Heat-bath dynamics of the Blume–Emery–Griffiths chain

Each site of an infinite chain has a spin +, 0 or −. A configuration's weight has a factor 2 for each bond ++ or −−, 1/4 for each bond +− or −+ and 2 for each spin +. At rate 1 each site is redrawn given all the others. Bound the generator's gap Δ in equilibrium.

All bounds are rounded outwards (lower ones down, upper ones up). The percentage width comes from the printed bounds.

Minus the generator is H = Σhᵢ, with projectors hᵢ = 1 − (conditional average over site i). In each context, with a dot for that site, the odds of +:0:− are
128:16:1 in +·+
16:4:1 in +·0 0·+
2:2:1 in +·− −·+
2:1:1 in 0·0
1:2:4 in 0·− −·0
1:8:32 in −·−

Path coupling gives Δ ≥ κ if a one-site difference between two copies always heals faster, by κ, than it spreads. The difference heals at rate 1, and spreads at the total variation by which it shifts a neighbour's law. When the site beyond is +, 0, −, that is:
difference | either side | worst total
+/0 | 368/3045, 11/42, 13/35 | 26/35
+/− | 14/29, 13/21, 119/205 | 26/21
0/− | 38/105, 5/14, 60/287 | 76/105
So κ = 1 − 26/21 = −5/21, which fails.

On 2 free sites (in parentheses) between fixed ones, the slowest blocks of H are
+(++,+0,+−,0+,00,0−,−+,−0,−−)− (and 1 more with this spectrum): eigenvalues 0, 0.551, 0.987, 1.01, 1.45, …
0(++,+0,+−,0+,00,0−,−+,−0,−−)0: [[40,−16,−4,−16,0,0,−4,0,0], [−64,110,−4,0,−21,0,0,−21,0], [−64,−16,152,0,0,−24,0,0,−48], [−64,0,0,110,−21,−21,−4,0,0], [0,−42,0,−42,126,−21,0,−21,0], [0,0,−12,−42,−21,123,0,0,−48], [−64,0,0,−16,0,0,152,−24,−48], [0,−42,0,0,−21,0,−12,123,−48], [0,0,−12,0,0,−24,−12,−24,72]]/84, characteristic polynomial x(x − 2)⁴(84x² − 119x + 36)(84x² − 217x + 134), eigenvalues 0, 0.438, 0.979, 1.02, 1.56, …
0(++,+0,+−,0+,00,0−,−+,−0,−−)− (and 1 more with this spectrum): characteristic polynomial x(x − 2)⁴(8610x⁴ − 34440x³ + 49153x² − 29426x + 6104), eigenvalues 0, 0.461, 0.980, 1.02, 1.54, …

A short certificate, checked exactly, is M = 0.5{h₁,h₂} + 0.5{h₂,h₃} + {h₁,h₃} + ΣᵢΣ_P aᵢ(P) Pᵢ ≥ 0, where h = ΣP, with one projector P for each context:
context | a₁, a₂, a₃ | 1 − Σa
+·+ | 0.3, 0.3, 0.31 | 0.09
+·0 | 0.15, 0.45, 0.31 | 0.09
+·− | 0.08, 0.5, 0.33 | 0.09
0·+ | 0.3, 0.4, 0.21 | 0.09
0·0 | 0.25, 0.4, 0.26 | 0.09
0·− | 0.25, 0.45, 0.21 | 0.09
−·+ | 0.35, 0.5, 0.06 | 0.09
−·0 | 0.2, 0.45, 0.26 | 0.09
−·− | 0.2, 0.5, 0.21 | 0.09
The anticommutators have total weight 1 at each distance up to 2, as in H², and farther terms commute and have products ≥ 0. So the translates of M add up to at most H² − 0.09H, and Δ ≥ 0.09.

The transfer matrix on +, 0, − is [[16,4,1], [8,4,4], [2,4,8]]/4. From 8x³ − 56x² + 87x − 7 = 0 its top eigenvalue is 4.749, with left vector (1, 0.3223, 0.2082) and right (1, 0.6446, 0.4164). Unrounded, these give P(++) = 0.65073, P(+0) = 0.10486, P(+−) = 0.01694, P(0+) = 0.10486, P(00) = 0.03380, P(0−) = 0.02183, P(−+) = 0.01694, P(−0) = 0.02183, P(−−) = 0.02821.

Upper bounds. A test function Σₓe^(ikx)uₓ gives Δ ≤ f/S, its Dirichlet form over its variance, per site. Below, [w] is 1 where the string w occurs and 0 elsewhere. For u = spin at k = 0, f sums probability × rate × |change|² over one direction of each move that contributes: +(0→+)+ 0.0685 × 128/145 × 1; +(0→+)0 0.0221 × 16/21 × 1; +(0→+)− 0.0143 × 2/5 × 1; +(−→+)+ 0.00428 × 128/145 × 4; +(−→+)0 0.00552 × 16/21 × 4; +(−→+)− 0.00713 × 2/5 × 4; +(−→0)+ 0.00428 × 16/145 × 1; +(−→0)0 0.00552 × 4/21 × 1; +(−→0)− 0.00713 × 2/5 × 1; 0(0→+)+ 0.0221 × 16/21 × 1; 0(0→+)0 0.00712 × 1/2 × 1; 0(0→+)− 0.00460 × 1/7 × 1; 0(−→+)+ 0.00552 × 16/21 × 4; 0(−→+)0 0.00712 × 1/2 × 4; 0(−→+)− 0.00920 × 1/7 × 4; 0(−→0)+ 0.00552 × 4/21 × 1; 0(−→0)0 0.00712 × 1/4 × 1; 0(−→0)− 0.00920 × 2/7 × 1; −(0→+)+ 0.0143 × 2/5 × 1; −(0→+)0 0.00460 × 1/7 × 1; −(0→+)− 0.00297 × 1/41 × 1; −(−→+)+ 0.00713 × 2/5 × 4; −(−→+)0 0.00920 × 1/7 × 4; −(−→+)− 0.0119 × 1/41 × 4; −(−→0)+ 0.00713 × 2/5 × 1; −(−→0)0 0.00920 × 2/7 × 1; −(−→0)− 0.0119 × 8/41 × 1. S is the Fourier sum of the covariances at all distances, and both come from unrounded values. The best few distinct bounds from each length of string, with k the best multiple of π/2 or π/3 for each u:
u | mean | covariance at distance 0, 1, … | k | S | f | Δ ≤
spin | 0.706 | 0.342, 0.147, 0.0670 | 0 | 0.883 | 0.226 | 0.256
[+] | 0.773 | 0.176, 0.0539, 0.0241 | 0 | 0.372 | 0.135 | 0.363
[−] | 0.0670 | 0.0625, 0.0237, 0.0107 | 0 | 0.149 | 0.0420 | 0.282
[+] − [0] | 0.612 | 0.558, 0.100, 0.0429 | 0 | 0.917 | 0.484 | 0.528
[++] | 0.651 | 0.227, 0.125, 0.0383 | 0 | 0.6161 | 0.3162 | 0.514
[−−] | 0.0282 | 0.0274, 0.0111, 0.00421 | 0 | 0.06500 | 0.02973 | 0.458
[+++] | 0.548 | 0.248, 0.161, 0.0885 | 0 | 0.846 | 0.530 | 0.627
[−−−] | 0.0119 | 0.0117, 0.00486, 0.00197 | 0 | 0.02813 | 0.01825 | 0.649
Optimizing u on 2, 3, 4, 5 sites (6, 18, 54, 162 parameters, 0.1 s) gives Δ ≤ 0.232, 0.222, 0.220, 0.219 at k = 0.

Lower bounds. Let εₘ be the least nonzero level of m consecutive terms with the worst fixed boundary. Terms more than 1 apart commute, so their products are ≥ 0, and ‖h‖ ≤ 1. Squaring the block and adding its translates, as Knabe did, then gives Δ ≥ (mεₘ − 1)/(m − 1). Gosset and Mozgunov's weights j(m + 1 − j) on the terms give (35/32)(ε₅ − 1/7) at m = 5. More flexibly, a semidefinite program makes Σᵢⱼhᵢhⱼ/(m − |i − j|) − γΣhᵢ/m + Y⊗1 − 1⊗Y ≥ 0 on the block, where Y acts on the excited states of m − 1 terms, within each class of strings that they connect. Over all translates Y cancels and only distant products are missing, so H² ≥ γH and Δ ≥ γ.
m | largest matrix | εₘ ≥ | that boundary | Knabe | Gosset–Mozgunov | unknowns in Y | γ | seconds
2 | 9 | 0.4378 | 0…0 | none | none | 27 | 0.0477 | 0.04
3 | 27 | 0.3042 | 0…− | none | 0.00583 | 324 | 0.135 | 0.1
4 | 81 | 0.2417 | −…− | none | 0.0496 | 3159 | 0.172 | 7
5 | 243 | 0.2070 | −…− | 7/800 | 0.0701 | – | not run | 0.2

What mattered at m = 3. Each version of that inequality is limited by a worst block state (uncertified), whose products at distance 0, 1, … add up to about the best γ, in units of its energy. With Y = 0 it has 25, 50, 25% of its energy on successive terms (averaged over degenerate states), whereas Y forces equal shares.
version | % of its energy in the leading contexts | products by distance | γ
Y = 0 | 0·0: 17, 0·−: 15, −·0: 15, +·−: 12, the rest: 41 | 1.000, −1.046, 0.008 | none
no products beyond distance 1 | 0·−: 14, −·0: 14, 0·0: 14, +·−: 13, the rest: 45 | 1.0000, −0.9200 | 0.0799
full | +·−: 15, −·+: 15, 0·0: 13, 0·−: 12, the rest: 45 | 1.000, −0.889, 0.024 | 0.135

So 0.172 ≤ Δ ≤ 0.219, a width of 21% of the upper bound.